Ising model on the lattice of corner-sharing octahedra, with J₁, J₂, J₃ and J₄′

The infinite lattice of corner-sharing octahedra consists of the integer points (x, y, z) with exactly one odd coordinate, with metric R² = x² + y² + z². Each site has a spin σ = ±1, and H = Σ J σᵢσⱼ, counting each pair once, with couplings labelled by symmetry class.

class | R² | example | pairs per site
1 | 2 | (1,0,0) to (0,1,0) | 4
2 | 4 | (0,1,0) to (2,1,0), ends share 2 class-1 neighbours | 2
3 | 6 | (2,1,0) to (0,0,1) | 8
4′ | 8 | (0,0,1) to (2,2,1), no site at its midpoint | 2

Bound the ground-state energy per site, E₀, for (J₁, J₂, J₃, J₄′) = (5, 1, −1, −1), (−4, 2, 2, −1), (3, −1, −1, 1), (5, 5, −1, −2) and (−3, −1, 1, 1).

With spatial averages C = ⟨σᵢσⱼ⟩, the energy per site is E = 4J₁C₁ + 2J₂C₂ + 8J₃C₃ + 2J₄′C₄′. An inequality that holds in every state of a small cluster can be averaged over all the cluster's symmetry images. That makes it a linear constraint on these moments in any configuration, periodic or not. Below, a, b, c, … are the values on a cluster's sites, in order, and brackets give the classes of their pairs. Each step adds a constraint that the last optimum violates, and minimizes E again. The steps were picked from a wider search, with the final certificate known.

For (5, 1, −1, −1), E = 20C₁ + 2C₂ − 8C₃ − 2C₄′. Term by term, E ≥ −32 at the moments (C₁, C₂, C₃, C₄′) = (−1, −1, 1, 1).
On the equilateral triangle a (1,0,0), b (0,1,0), c (0,0,1) [all pairs in class 1], ⟨(a+b+c)²⟩ = 3 + 6C₁ ≥ 1, as the sum is odd, so L₁ = 1 + 3C₁ ≥ 0. It was −2 at the last optimum; now linear programming gives E ≥ −56/3 at (−1/3, −1, 1, 1).
On the triangle a (2,1,0), b (1,2,0), c (0,0,1) [ab in class 1; ac, bc in 3], (a+b−c)² ≥ 1 gives L₂ = 1 + C₁ − 2C₃ ≥ 0. It was −4/3; now E ≥ −40/3 at (−1/3, −1, 1/3, 1).
On (1,0,0), (0,1,0), (2,1,0) [ab, ac in 1; bc in 2], (a+b+c)² ≥ 1 gives L₃ = 1 + 2C₁ + C₂ ≥ 0. It was −2/3; now E ≥ −12 at (−1/3, −1/3, 1/3, 1).
On (1,0,0), (0,0,1), (2,2,1) [ab in 1; ac in 3; bc in 4′], (a+b−c)² ≥ 1 gives L₄ = 1 + C₁ − C₃ − C₄′ ≥ 0. It was −2/3; now E ≥ −32/3 at (−1/3, −1/3, 1/3, 1/3).
On a (1,0,0), b (0,1,0), c (0,0,1), d (2,2,1), e (2,1,2) [ab, ac, bc, de in 1; ad, ae, bd, ce in 3; be, cd in 4′], ⟨(a+b+c−d−e)²⟩ = 5 + 8C₁ − 8C₃ − 4C₄′ ≥ 1, so L₅ = 1 + 2C₁ − 2C₃ − C₄′ ≥ 0. It was −2/3; now E ≥ −28/3 at (−1/3, −1/3, 1/3, −1/3).
The certificate is E + 28/3 = (10/3)L₁ + 2L₂ + 2L₃ + 2L₅, in which no term is negative. From above, a search of periodic cells suggests σ = −1 only at (0,0,−1), (0,1,0), (0,3,0), (0,0,1), (1,0,2), (1,2,2), with periods (2,2,0), (2,−2,0), (2,0,4) (12-site cell). Per cell 32 of 48, 16 of 24, 32 of 96 and 16 of 24 pairs are antiparallel, which matches the optimum, so E₀ = −28/3.
Relative to the ordering energy (a uniformly random configuration’s energy minus this one’s), 28/3, the gap went 243%, 100%, 43%, 29%, 14%, 0, and dropping one constraint reopens it to 71% (L₁), 14% (L₂), 14% (L₃) or 14% (L₅). For general couplings the multipliers are (4J₁ − 4J₂ + 4J₃ + 2J₄′)/3 on L₁, 2J₄′ − 4J₃ on L₂, 2J₂ on L₃ and −2J₄′ on L₅. Varying J₂ alone, the proof holds for 0 ≤ J₂ ≤ 7/2. Below 0 the structure is beaten by σ = −1 only where 2x + z ≡ 0 mod 4 (6-site cell), with moments (−1/3, 1/3, 1/3, −1/3).

For (−4, 2, 2, −1), E = −16C₁ + 4C₂ + 16C₃ − 2C₄′. With L₁ to L₅, E ≥ −38 at (1, −1, −1, 1).
On (1,0,0), (2,1,0), (0,0,1) [ab, ac in 1; bc in 3], (b+c−a)² ≥ 1 gives L₆ = 1 − 2C₁ + C₃ ≥ 0. It was −2; now E ≥ −22 at (0, −1, −1, 1).
On (1,2,0), (0,0,1), (2,0,1) [bc in 2; ab, ac in 3], (a+b+c)² ≥ 1 gives L₇ = 1 + C₂ + 2C₃ ≥ 0. It was −2; now E ≥ −14 at (1/2, −1, 0, 1).
On the sites of L₄, (a−b+c)² ≥ 1 gives L₈ = 1 − C₁ + C₃ − C₄′ ≥ 0. It was −1/2; now E ≥ −13 at (1/2, −1, 0, 1/2).
On the sites of L₃, (b+c−a)² ≥ 1 gives L₉ = 1 − 2C₁ + C₂ ≥ 0. It was −1; now E ≥ −38/3 at (1/3, −1/3, −1/3, 1/3).
On a (1,0,0), b (0,1,0), c (2,1,0), d (1,2,0), e (1,0,2) [ab, ac, bd, cd in 1; ad, ae, bc in 2; be, ce in 3; de in 4′], ⟨(b+c+e−a−d)²⟩ = 5 − 8C₁ + 2C₂ + 4C₃ − 2C₄′ ≥ 1, so L₁₀ = 2 − 4C₁ + C₂ + 2C₃ − C₄′ ≥ 0. It was −2/3; now E ≥ −62/5 at (1/5, 1/5, −3/5, 1/5).
On (1,2,0), (0,0,1), (2,1,2) [all pairs in class 3], (a+b+c)² ≥ 1 gives L₁₁ = 1 + 3C₃ ≥ 0. It was −4/5; now E ≥ −34/3 at (1/3, −1/3, −1/3, −1/3).
The certificate is E + 34/3 = 4L₆ + 2L₇ + 2L₁₀ + (4/3)L₁₁. Take σ = −1 only where 2x + 2y + z ≡ 0, 1, 4, 7 mod 8 (12-site cell). Per cell 16 of 48, 16 of 24, 64 of 96 and 16 of 24 pairs are antiparallel, which matches the optimum, so E₀ = −34/3.
Relative to the ordering energy, 34/3, the gap went 235%, 94%, 24%, 15%, 12%, 9.4%, 0, and dropping one constraint reopens it to 12% (L₆), 12% (L₁₀) or 9.4% (L₁₁). Dropping just L₇ costs nothing. The simpler choice of σ = −1 only where x + y + z ≡ 1 mod 4 (6-site cell) has moments (0, −1, 0, 1), so the certificate's nonzero terms are L₆ = 1 and L₁₁ = 1, and it lies 4·1 + (4/3)·1 = 16/3 above the lower bound.

For (3, −1, −1, 1), E = 12C₁ − 2C₂ − 8C₃ + 2C₄′. With L₁ to L₁₁, E ≥ −32/3 at (−1/3, 1, 1/3, −1).
On (1,0,0), (1,2,0), (1,0,2) [ab, ac in 2; bc in 4′], (b+c−a)² ≥ 1 gives L₁₂ = 1 − 2C₂ + C₄′ ≥ 0. It was −2; now E ≥ −26/3 at (−1/3, 0, 1/3, −1).
The certificate is E + 26/3 = (8/3)L₁ + 4L₂ + L₁₂ + (1 + C₄′). Take σ = −1 only at (0,1,0), (0,3,0), (0,0,1), (1,0,2), (1,2,2), (0,0,3), with periods (2,0,0), (0,4,0), (0,0,4) (12-site cell). Per cell 32 of 48, 12 of 24, 32 of 96 and 24 of 24 pairs are antiparallel, which matches the optimum, so E₀ = −26/3.
Relative to the ordering energy, 26/3, the gap went 23%, 0, and dropping one constraint reopens it to 20% (L₁), 31% (L₂) or 23% (L₁₂). For general couplings the multipliers are (4J₁ + 4J₃)/3 on L₁, −4J₃ on L₂, −J₂ on L₁₂ and J₂ + 2J₄′ on (1 + C₄′). Varying J₄′ alone, the proof holds for J₄′ ≥ 1/2. Below 1/2 the structure is beaten by σ = −1 only where 2x + z ≡ 0 mod 4 (6-site cell), with moments (−1/3, 1/3, 1/3, −1/3).

For (5, 5, −1, −2), E = 20C₁ + 10C₂ − 8C₃ − 4C₄′. With L₁ to L₁₂, E ≥ −14 at (0, −1, 1/2, 0).
The certificate is E + 14 = 6L₃ + 4L₅ + 4(1 + C₂). Take σ = −1 only where x + y + z ≡ 1 mod 4 (6-site cell). Per cell 12 of 24, 12 of 12, 24 of 48 and 0 of 12 pairs are antiparallel, and the moments are (0, −1, 0, 1), so E₀ = −14.
Relative to the ordering energy, 14, dropping one constraint reopens the gap to 29% (L₃) or 14% (L₅). The simpler choice of σ = −1 only where x ≡ 1 mod 2 (3-site cell) has moments (−1/3, 1, −1/3, 1), so the certificate's nonzero terms are L₃ = 4/3 and 1 + C₂ = 2, and it lies 6·(4/3) + 4·2 = 16 above the lower bound.

For (−3, −1, 1, 1), E = −12C₁ − 2C₂ + 8C₃ + 2C₄′. With L₁ to L₁₂, E ≥ −26/3 at (1/3, 0, −1/3, −1).
The certificate is E + 26/3 = 6L₆ + (2/3)L₁₁ + L₁₂ + (1 + C₄′). Take σ = −1 only at (1,0,0), (0,1,0), (0,3,0), (0,0,1), (1,0,2), (0,0,3), with periods (2,0,0), (0,4,0), (0,0,4) (12-site cell). Per cell 16 of 48, 12 of 24, 64 of 96 and 24 of 24 pairs are antiparallel, which matches the optimum, so E₀ = −26/3.
Relative to the ordering energy, 26/3, dropping one constraint reopens the gap to 28% (L₆), 3.8% (L₁₁) or 23% (L₁₂). As C₂ = −(1/2)L₁₂ + (1/2)(1 + C₄′), any configuration within ε of E₀ has −(1/2)ε ≤ C₂ ≤ (1/2)ε.

The searches whose results were kept took 1 s.